Heat-bath dynamics of the paths of a 3-state Markov chain

A doubly infinite sequence of the letters a, b, c is a stationary Markov chain, whose transition matrix is [[2,1,1], [2,2,0], [1,1,2]]/4. At rate 1 each site is redrawn given all the others. Bound the generator's gap Δ in equilibrium.

All bounds are rounded outwards (lower ones down, upper ones up). The percentage width comes from the printed bounds.

Minus the generator is H = Σhᵢ, with projectors hᵢ = 1 − (conditional average over site i). In each context, with a dot for that site, the odds of a:b:c are
4:2:1 in a·a
2:2:1 in a·b
1:0:1 in a·c
1:1:0 in b·a
1:2:0 in b·b
1:1:1 in c·a
1:2:2 in c·b
1:0:4 in c·c
Elsewhere its value is forced.
The moves connect all fillings of 2 or more sites, so only constants are invariant.

Path coupling gives Δ ≥ κ if a one-site difference between two copies always heals faster, by κ, than it spreads. The same update rule extends to forbidden configurations, so the copies may pass through those. The difference heals at rate 1, and spreads at the total variation by which it shifts a neighbour's law. When the site beyond is a, b, c, that is:
difference | left | right | worst total
a/b | 6/35, 1/6, 2/15 | 3/14, 4/15, 1/2 | 47/70
a/c | 5/14, 1/2, 7/15 | 5/21, 1/5, 3/10 | 4/5
b/c | 2/5, 2/3, 2/5 | 1/3, 2/5, 4/5 | 22/15
So κ = 1 − 22/15 = −7/15, which fails.

On 2 free sites (in parentheses) between fixed ones, the slowest blocks of H are
a(aa,ac,ba,ca,cc)c: [[65,−35,−20,−10,0], [−35,70,0,0,−35], [−40,0,50,−10,0], [−40,0,−20,116,−56], [0,−35,0,−14,49]]/70, eigenvalues 0, 1/2, 1, 3/2, 2
b(aa,ac,ba)c: [[2,−1,−1], [−1,1,0], [−1,0,1]]/2, eigenvalues 0, 1/2, 3/2
c(aa,ab,ac,ba,bb,ca,cb,cc)b: [[19,−6,−3,−5,0,−5,0,0], [−6,21,−3,0,−6,0,−6,0], [−6,−6,24,0,0,0,0,−12], [−5,0,0,20,−10,−5,0,0], [0,−3,0,−5,14,0,−6,0], [−5,0,0,−5,0,22,−6,−6], [0,−3,0,0,−6,−3,18,−6], [0,0,−3,0,0,−3,−6,12]]/15, eigenvalues 0, 3/5, 13/15, 17/15, 7/5, …
c(aa,ac,ba,ca,cc)c: [[35,−15,−10,−10,0], [−15,39,0,0,−24], [−10,0,20,−10,0], [−10,0,−10,44,−24], [0,−6,0,−6,12]]/30, characteristic polynomial x(x − 1)(x − 2)(75x² − 150x + 52), eigenvalues 0, (15 − √69)/15, 1, (15 + √69)/15, 2

A short certificate, checked exactly, is M = {h₁,h₂} + ΣᵢΣ_P aᵢ(P) Pᵢ ≥ 0, where h = ΣP, with one projector P for each context:
context | a₁, a₂ | 1 − Σa
a·a | 0.53, 0.3 | 0.17
a·b, b·a | 0.4, 0.43 | 0.17
a·c, c·c | 0.15, 0.68 | 0.17
b·b | 0.3, 0.53 | 0.17
c·a | 0.58, 0.25 | 0.17
c·b | 0.55, 0.28 | 0.17
The anticommutators have total weight 1 at distance 1, as in H², and farther terms commute and have products ≥ 0. So the translates of M add up to at most H² − 0.17H, and Δ ≥ 0.17.

The transfer matrix on a, b, c is [[2,1,1], [2,2,0], [1,1,2]]/4. From (4x − 1)²(x − 1) = 0 its top eigenvalue is 1, with left vector (4, 3, 2) and right (1, 1, 1). So P(aa) = 2/9, P(ab) = 1/9, P(ac) = 1/9, P(ba) = 1/6, P(bb) = 1/6, P(ca) = 1/18, P(cb) = 1/18, P(cc) = 1/9.

Upper bounds. A test function Σₓe^(ikx)uₓ gives Δ ≤ f/S, its Dirichlet form over its variance, per site. Below, [w] is 1 where the string w occurs and 0 elsewhere. For u = [b] − [c] at k = 0, f sums probability × rate × |change|² over one direction of each move that contributes: (c→b)b 1/18 × 2/5 × 4; a(b→a)a 1/18 × 4/7 × 1; a(b→a)b 1/18 × 2/5 × 1; a(c→a)a 1/36 × 4/7 × 1; a(c→a)b 1/36 × 2/5 × 1; a(c→a)c 1/18 × 1/2 × 1; a(c→b)a 1/36 × 2/7 × 4; b(b→a)a 1/12 × 1/2 × 1; b(b→a)b 1/12 × 1/3 × 1; c(b→a)a 1/36 × 1/3 × 1; c(b→a)b 1/36 × 1/5 × 1; c(c→a)a 1/36 × 1/3 × 1; c(c→a)b 1/36 × 1/5 × 1; c(c→a)c 1/18 × 1/5 × 1; c(c→b)a 1/36 × 1/3 × 4. S is the Fourier sum of the covariances at all distances. The best few distinct bounds from each length of string, with k the best multiple of π/2 or π/3 for each u:
u | mean | covariance at distance 0, 1, … | k | S | f | Δ ≤
[b] | 1/3 | 2/9, 1/18, 1/72 | 0 | 10/27 | 1343/7560 | 0.480
[c] | 2/9 | 14/81, 5/81, 13/648 | 0 | 86/243 | 227/1890 | 0.340
[a] − [c] | 2/9 | 50/81, 19/162, 13/648 | 0 | 218/243 | 1261/2520 | 0.558
[b] − [c] | 1/9 | 44/81, 17/81, 23/324 | 0 | 284/243 | 949/2520 | 0.323
[bb] | 1/6 | 5/36, 1/18, 1/72 | 0 | 31/108 | 73/360 | 219/310
[cc] | 1/9 | 8/81, 7/162, 5/324 | 0 | 56/243 | 29/270 | 261/560
[bbb] | 1/12 | 11/144, 5/144, 1/72 | 0 | 79/432 | 41/240 | 369/395
[ccc] | 1/18 | 17/324, 2/81, 7/648 | 0 | 131/972 | 11/135 | 396/655
Optimizing u on 2, 3, 4, 5, 6 sites (5, 13, 34, 89, 233 parameters, 0.2 s) gives Δ ≤ 0.3030, 0.2991, 0.29834, 0.29821, 0.29818 at k = 0.

Lower bounds. Let εₘ be the least nonzero level of m consecutive terms with the worst fixed boundary. Terms more than 1 apart commute, so their products are ≥ 0, and ‖h‖ ≤ 1. Squaring the block and adding its translates, as Knabe did, then gives Δ ≥ (mεₘ − 1)/(m − 1). Gosset and Mozgunov's weights j(m + 1 − j) on the terms give (28/27)(ε₆ − 3/28) at m = 6. More flexibly, a semidefinite program makes Σᵢⱼhᵢhⱼ/(m − |i − j|) − γΣhᵢ/m + Y⊗1 − 1⊗Y ≥ 0 on the block, where Y acts on the excited states of m − 1 terms, within each class of strings that they connect. Over all translates Y cancels and only distant products are missing, so H² ≥ γH and Δ ≥ γ.
m | largest matrix | εₘ ≥ | that boundary | Knabe | Gosset–Mozgunov | unknowns in Y | γ | seconds
2 | 8 | 0.4462 | c…c | none | none | 16 | 0.222 | 0.03
3 | 21 | 0.3479 | c…c | 0.0218 | 0.0665 | 155 | 0.282 | 0.05
4 | 55 | 0.3162 | c…c | 0.0882 | 0.138 | 1180 | 0.2950 | 0.5
5 | 144 | 0.3043 | c…c | 0.130 | 0.176 | 8394 | 0.29740 | 82
6 | 377 | 0.2993 | c…c | 0.159 | 0.199 | – | not run | 0.5

What mattered at m = 4. Each version of that inequality is limited by a worst block state (uncertified), whose products at distance 0, 1, … add up to about the best γ, in units of its energy. With Y = 0 it has 9, 30, 41, 20% of its energy on successive terms, whereas Y forces equal shares.
version | % of its energy in the leading contexts | products by distance | γ
Y = 0 | c·a: 29, a·c: 24, c·c: 23, a·a: 11, the rest: 13 | 1.0000, −0.9174, 0.0104, 0.0005 | 0.0935
no products beyond distance 1 | c·a: 33, c·c: 25, a·c: 18, a·a: 12, the rest: 12 | 1.000, −0.766 | 0.233
full | c·a: 21, a·a: 18, a·c: 16, c·b: 14, the rest: 31 | 1.000, −0.721, 0.014, 0.002 | 0.2950

So 0.29740 ≤ Δ ≤ 0.29818, a width of 0.26% of the upper bound.